An expectation value from energy bounds for a quartic single well

(a) A particle on the line has H = −d²/dx² + V with V = 4x⁴ − x²/4 − 9x (ħ²/2m = 1). E₀ is its lowest energy. Enclose ⟨x²⟩₀, the average in the eigenstate of energy E₀.
(b) As in (a), with V = 4x⁴ − x² − 9x.
(c) As in (a), with V = 4x⁴ − 9x² − 9x.

Bounds are rounded outwards (lower ones down, upper ones up). Gaps and percentages come from the rounded numbers as printed.

(a) If H + λO ≥ e, then E₀ + λ⟨O⟩₀ ≥ e. With an upper bound on E₀, each sign of λ bounds ⟨O⟩₀ from one side. Here O = x². Take ψ = φ = e^(−2(x − 2/3)²), so that ψ′/φ = 8/3 − 4x. Averaging over the normalized φ², x is Gaussian with mean 2/3 and variance 1/8, so ⟨x⟩ = 2/3, ⟨x²⟩ = 41/72 and ⟨x⁴⟩ = 2995/5184. Then
  kinetic = ⟨16x² − 64x/3 + 64/9⟩ = 82/9 − 128/9 + 64/9 = 2
  potential = ⟨4x⁴ − x²/4 − 9x⟩ = 2995/1296 − 41/288 − 6 = −9931/2592
and E₀ ≤ 2 − 9931/2592 = −4747/2592 < −1.831. That decimal is used below.

For real W(x), integrating ‖ψ′ + Wψ‖² by parts gives H = A†A + U, with A = d/dx + W and U = V + W′ − W². As A†A ≥ 0, H ≥ inf U, and a number lies under U if the difference can be written with no negative term.

With λ = 3, V becomes 4x⁴ + 11x²/4 − 9x. For W = 7x²/6 + 2x − 19/12,
  W′ = 7x/3 + 2 and W² = 49x⁴/36 + 14x³/3 + 11x²/36 − 19x/3 + 361/144
  U = 95x⁴/36 − 14x³/3 + 22x²/9 − x/3 − 73/144
  U + 21/40 = 95x⁴/36 − 14x³/3 + 22x²/9 − x/3 + 13/720 = (x − 4/5)²[(95/36)(x − 8/95)² + 6/665] + (20/1197)(x − 27/200)² ≥ 0
so H + 3O ≥ −21/40 = −0.525. Hence ⟨O⟩₀ ≥ (−21/40 + 1.831)/3 = 653/1500 > 0.435.

With λ = −3, V becomes 4x⁴ − 13x²/4 − 9x. For W = 2x² − 3/2,
  W′ = 4x and W² = 4x⁴ − 6x² + 9/4
  U = 11x²/4 − 5x − 9/4
  U + 199/44 = 11x²/4 − 5x + 25/11 = (11/4)(x − 10/11)² ≥ 0
so H − 3O ≥ −199/44 > −4.523. Hence ⟨O⟩₀ ≤ (−199/44 + 1.831)/(−3) = 29609/33000 < 0.898.

So 0.435 ≤ ⟨x²⟩₀ ≤ 0.898, a gap of 90% of the observable's standard deviation (0.514). Numerically (uncertified) ⟨x²⟩₀ ≈ 0.5997. On the same scale the lower bound misses it by 32%, and the upper by 58%.

(b) Take ψ = (1 − x/2)φ with φ = e^(−3(x − 1)²/2), so that ψ′/φ = 3x²/2 − 9x/2 + 5/2. Averaging over the normalized φ², x is Gaussian with mean 1 and variance 1/6, so ⟨x⟩ = 1, ⟨x²⟩ = 7/6, ⟨x³⟩ = 3/2, ⟨x⁴⟩ = 25/12, ⟨x⁵⟩ = 37/12 and ⟨x⁶⟩ = 347/72. Then
  norm = ⟨x²/4 − x + 1⟩ = 7/24 − 1 + 1 = 7/24
  kinetic = ⟨9x⁴/4 − 27x³/2 + 111x²/4 − 45x/2 + 25/4⟩ = 75/16 − 81/4 + 259/8 − 45/2 + 25/4 = 9/16
  potential = ⟨x⁶ − 4x⁵ + 15x⁴/4 − 5x³/4 + 8x² − 9x⟩ = 347/72 − 37/3 + 125/16 − 15/8 + 28/3 − 9 = −179/144
and E₀ ≤ (9/16 − 179/144)/(7/24) = −7/3 < −2.333.

With λ = 3, V becomes 4x⁴ + 2x² − 9x. For W = 4x²/3 + 7x/4 − 19/12,
  W′ = 8x/3 + 7/4 and W² = 16x⁴/9 + 14x³/3 − 167x²/144 − 133x/24 + 361/144
  U = 20x⁴/9 − 14x³/3 + 455x²/144 − 19x/24 − 109/144
  U + 7/8 = (20/9)(x² − 21x/20 + 1/8)² + (25/192)(x − 4/5)² + 23x²/960 ≥ 0
so H + 3O ≥ −7/8 = −0.875. Hence ⟨O⟩₀ ≥ (−7/8 + 7/3)/3 = 35/72 > 0.486.

With λ = −3, V becomes 4x⁴ − 4x² − 9x. For W = 9x²/5 + 19x/25 − 113/50,
  W′ = 18x/5 + 19/25 and W² = 81x⁴/25 + 342x³/125 − 4724x²/625 − 2147x/625 + 12769/2500
  U = 19x⁴/25 − 342x³/125 + 2224x²/625 − 1228x/625 − 10869/2500
  U + 237/50 = (19/25)(x² − 9x/5 + 7/10)² + (4/125)(x − 31/40)² + 39/50000 ≥ 0
so H − 3O ≥ −237/50 = −4.74. Hence ⟨O⟩₀ ≤ (−237/50 + 7/3)/(−3) = 361/450 < 0.803.

So 0.486 ≤ ⟨x²⟩₀ ≤ 0.803, a gap of 59% of the observable's standard deviation (0.536). Numerically (uncertified) ⟨x²⟩₀ ≈ 0.6514. On the same scale the lower bound misses it by 31%, and the upper by 28%.

(c) Take ψ = φ = e^(−5(x − 7/6)²/2), so that ψ′/φ = 35/6 − 5x. Averaging over the normalized φ², x is Gaussian with mean 7/6 and variance 1/10, so ⟨x⟩ = 7/6, ⟨x²⟩ = 263/180 and ⟨x⁴⟩ = 87457/32400. Then
  kinetic = ⟨25x² − 175x/3 + 1225/36⟩ = 1315/36 − 1225/18 + 1225/36 = 5/2
  potential = ⟨4x⁴ − 9x² − 9x⟩ = 87457/8100 − 263/20 − 21/2 = −26027/2025
and E₀ ≤ 5/2 − 26027/2025 = −41929/4050 < −10.352. That decimal is used below.

With λ = 1, V becomes 4x⁴ − 8x² − 9x. For W = 2x² − 5/2,
  W′ = 4x and W² = 4x⁴ − 10x² + 25/4
  U = 2x² − 5x − 25/4
  U + 75/8 = 2x² − 5x + 25/8 = 2(x − 5/4)² ≥ 0
so H + O ≥ −75/8 = −9.375. Hence ⟨O⟩₀ ≥ (−75/8 + 10.352) = 977/1000 = 0.977.

With λ = −1, V becomes 4x⁴ − 10x² − 9x. For W = 2x² − 3,
  W′ = 4x and W² = 4x⁴ − 12x² + 9
  U = 2x² − 5x − 9
  U + 97/8 = 2x² − 5x + 25/8 = 2(x − 5/4)² ≥ 0
so H − O ≥ −97/8 = −12.125. Hence ⟨O⟩₀ ≤ (−97/8 + 10.352)/(−1) = 1773/1000 = 1.773.

So 0.977 ≤ ⟨x²⟩₀ ≤ 1.773, a gap of 108% of the observable's standard deviation (0.735). Numerically (uncertified) ⟨x²⟩₀ ≈ 1.4118. On the same scale the lower bound misses it by 59%, and the upper by 49%.